Electron capture from B⁴⁺ (n = 4) into O⁷⁺ (n = 6)

An electron in ℝ³ has H = −½Δ − 8/r_A − 5/r_B in atomic units, with A and B fixed R apart. In ξ = (r_A+r_B)/R and η = (r_B−r_A)/R, the level 8iσ of OB¹²⁺ has axial angular momentum m = 0, one node in ξ and 6 nodes in η, and 9kσ has one more in η (the names are those of the united atom). How close do their energies E come for 20 ≤ R ≤ 30?

Bounds are rounded outwards (lower ones down, upper ones up). Percentages and the tables' bounds on the gap come from the printed numbers.

A's n = 6 parabolic state with n₁ = 1, n₂ = 4 has E ≈ −8/9 − 5/R − 135/(8R²) − 855/(32R³), and B's n = 4 state with n₂ = 2 has E ≈ −25/32 − 8/R − 48/(5R²) + 576/(25R³). To order 1/R these uncertified curves meet at 3/(31/288) = 27.9, and with all their terms at 24.3. Their combinations have 4 + 2 = 6 or 7 nodes in η.

With E = −2p²/R², 2r_Ar_B(H−E) is the sum of X = −∂(ξ²−1)∂ + p²(ξ²−1) − 13Rξ on ξ > 1 and Y = −∂(1−η²)∂ + p²(1−η²) − 3Rη on |η| < 1. Both levels use X's second eigenvalue α, with Y's seventh or eighth β. Those never coincide, so 8iσ and 9kσ can't cross. As α + β grows with p and vanishes at a level, the level is above a trial energy exactly when α + β > 0 there. On Laguerre and Legendre series, X and Y are diagonal plus a sum of squares. Dropping the squares beyond a cut gives exact floors under α and β, and zeroing the coefficients beyond it gives ceilings.
At R = 24.3993 and p = 18.29948, 8iσ has α ≤ −230.1832 and β ≤ 230.1828, so α + β ≤ −0.0004, and 9kσ has α ≥ −230.1833 and β ≥ 230.1837, so α + β ≥ 0.0004. In Y, 334.9(1−η²) − 73.20η crests at η = −0.11 with the value 338.9, 108.7 above 8iσ's β ≈ 230.2, so the electron has to tunnel from B to A.

At 24.3993, cuts at N Laguerre and L Legendre terms give:
N | L | 8iσ | 9kσ | apart by at least | time
3 | 17 | [−1.190, −1.124] | [−1.143, −1.088] | overlap | 30 ms
4 | 19 | [−1.157, −1.124] | [−1.126, −1.116] | overlap | 30 ms
4 | 21 | [−1.1294, −1.1249] | [−1.1252, −1.1240] | overlap | 30 ms
4 | 24 | [−1.12515, −1.12499] | [−1.12511, −1.12498] | overlap | 30 ms
5 | 27 | [−1.12500404, −1.12500332] | [−1.12499830, −1.12499758] | 0.00000502 | 30 ms
6 | 30 | [−1.12500340, −1.12500339] | [−1.12499766, −1.12499765] | 0.00000573 | 30 ms

From 20 to 30 the two trade places. The last column has each one's probability (uncertified) of being on B's side of the crest in Y's potential.
R | 8iσ | 9kσ | gap ≤ | on B
20 | [−1.206, −1.205] | [−1.188, −1.187] | 0.019 | >0.99, <0.01
24.395 | [−1.125065, −1.125064] | [−1.125048, −1.125047] | 1.8×10⁻⁵ | 0.97, 0.03
24.398 | [−1.1250212, −1.1250211] | [−1.1250137, −1.1250136] | 7.6×10⁻⁶ | 0.82, 0.18
24.3993 | [−1.125003396, −1.125003395] | [−1.124997656, −1.124997655] | 5.75×10⁻⁶ | 0.51, 0.49
24.4005 | [−1.1249886, −1.1249885] | [−1.1249814, −1.1249813] | 7.3×10⁻⁶ | 0.20, 0.80
24.403 | [−1.124960, −1.124959] | [−1.124946, −1.124945] | 1.5×10⁻⁵ | 0.04, 0.96
30 | [−1.076, −1.075] | [−1.059, −1.058] | 0.018 | <0.01, >0.99

A table says nothing between its rows, but the product RE falls as R grows, by the virial theorem. So on a stretch [x, y] the gap is at least (y × 9kσ's floor at y − x × 8iσ's ceiling at x)/y. For instance,
on [29.52, 30], (29.52×1.079 − 30×1.059)/30 ≥ 0.00273;
on [29.09, 29.52], (29.09×1.082 − 29.52×1.063)/29.52 ≥ 0.00323;
on [28.69, 29.09], (28.69×1.085 − 29.09×1.068)/29.09 ≥ 0.00208;
on [24.399329, 24.399395], (24.399329×1.125003 − 24.399395×1.1249965)/24.399395 ≥ 3.45×10⁻⁶;
on [24.399263, 24.399329], (24.399263×1.1250038 − 24.399329×1.1249973)/24.399329 ≥ 3.45×10⁻⁶;
on [24.399197, 24.399263], (24.399197×1.1250047 − 24.399263×1.1249982)/24.399263 ≥ 3.45×10⁻⁶;
on [20.35, 20.68], (20.35×1.197 − 20.68×1.176)/20.68 ≥ 0.00189;
on [20, 20.35], (20×1.205 − 20.35×1.182)/20.35 ≥ 0.00227.
233 stretches prove a gap of at least 3.00×10⁻⁶, 358 stretches (11 s) prove 5.30×10⁻⁶, and 590 stretches (18 s) prove 5.65×10⁻⁶. So the least gap is in [5.65×10⁻⁶, 5.75×10⁻⁶], which fixes it to 1.8%; its top end is 0.00074% of B⁴⁺'s n = 4 binding energy.

The slopes of the two series differ by 3/R² − 14.6/R³ − 149/R⁴ = 0.00361 at R = 24.4. With that, Landau–Zener theory (no bound) gives even odds of capture in one passage at the radial speed π(5.75×10⁻⁶)²/(2 ln 2 × 0.00361) = 2.1×10⁻⁸.